Three electrons on a sphere

Three electrons move on a continuous sphere of radius R = 1 bohr. In units of R and ħ²/mR², and with angular momenta l, H = Σ½lᵢ² + ΣV over three pairs, with V = 1/r along the chord r. E is the lowest level of symmetry ⁴P°.

Bounds are rounded outwards (lower ones down, upper ones up). Gaps come from the printed numbers.

Shells l = 0, 1, 2, 3, … have energies 0, 1, 3, 6, … This symmetry first occurs in the configuration spd, and has 1, 1, 1, 1, 1, 1, 1, … multiplets at kinetic energies 4, 7, 9, 12, 13, 14, 16, … So r ≤ 2 gives E ≥ 4 + 3 × 0.5 = 5.5.

In Legendre polynomials 1/r = ΣPₖ and r = 4/3 − (4/5)P₁ − (4/21)P₂ − (4/45)P₃ − … By exchange symmetry and angular momentum J, that state and the first of some other symmetries have these numbers of pairs.
pair | J | ⟨1/r⟩ = ⟨P₀⟩ + ⟨P₁⟩ + … | ⟨r⟩ | ⁴P° | ⁴D° | ⁴F° | ⁴S°
sp, antisymmetric | 1 | 1 − 1/3 = 2/3 | 8/5 | 1 | 1 | 1 | 0
sd, antisymmetric | 2 | 1 + 0 − 1/5 = 4/5 | 48/35 | 1 | 1 | 1 | 0
p², antisymmetric | 1 | 1 + 0 − 1/5 = 4/5 | 48/35 | 0 | 0 | 0 | 3
pd, antisymmetric | 1 | 1 − 1/15 + 1/5 − 9/35 = 92/105 | 48/35 | 1 | 0 | 0 | 0
pd, antisymmetric | 2 | 1 + 1/5 − 1/5 − 3/35 = 32/35 | 128/105 | 0 | 1 | 0 | 0
pd, antisymmetric | 3 | 1 − 2/5 + 2/35 − 3/245 = 158/245 | 1208/735 | 0 | 0 | 1 | 0
For ⁴P°, first order is 4 + 1 × (0.6667 + 0.8000 + 0.8762), so E ≤ 6.343. Bazley's V ≥ Π(ΠV⁻¹Π)⁻¹Π, with Π projecting on this configuration, puts 1/⟨r⟩ for ⟨1/r⟩, giving 4 + 1 × (0.6250 + 0.7292 + 0.7292) ≈ 6.083. The untouched levels start at 7, so E ≥ 6.083.

Projecting V + c on all products under a kinetic cut leaves the others above cut − 3c. For example 1/(V + 12.5) ≈ 0.0744 − 0.00461P₁ − 0.00398P₂ − 0.00350P₃ − … Against Rayleigh–Ritz there, relative to the Coulomb shift 2.31:
cut | multiplets | c | lower | upper | gap | time
12 | 3 | 1.8 | 6.285 | 6.314 | 1.3% | 40 ms
19 | 7 | 4.2 | 6.3003 | 6.3085 | 0.35% | 70 ms
28 | 15 | 7.2 | 6.3039 | 6.3072 | 0.14% | 0.28 s
44 | 32 | 12.5 | 6.3053 | 6.3068 | 0.065% | 3.1 s (with set-up for all rows)
At the last cut c = 0 would give 6.3004. Altogether 6.3053 ≤ E ≤ 6.3068. In the trial state's main configurations, the projected (and trial) state has weight 0.993 (0.993) in spd, 0.003 (0.003) in sdf and 0.003 (0.003) in pd², and its pairs average P₁ ≈ −0.167 (−0.167), P₂ ≈ 0.005 (0.005) and P₃ ≈ −0.092 (−0.092).

The same method encloses those other symmetries' lowest levels.
symmetry | first in | first order | lowest level | against E
⁴D° | spd | 4 + 1 × (0.6667 + 0.8000 + 0.9143) ≈ 6.381 | [6.33378, 6.33475] | 0.02698 to 0.02945 above
⁴F° | spd | 4 + 1 × (0.6667 + 0.8000 + 0.6449) ≈ 6.112 | [6.08625, 6.08669] | 0.21861 to 0.22055 below
⁴S° | p³ | 3 + 1 × (2.4000) ≈ 5.400 | [5.34896, 5.34966] | 0.95564 to 0.95784 below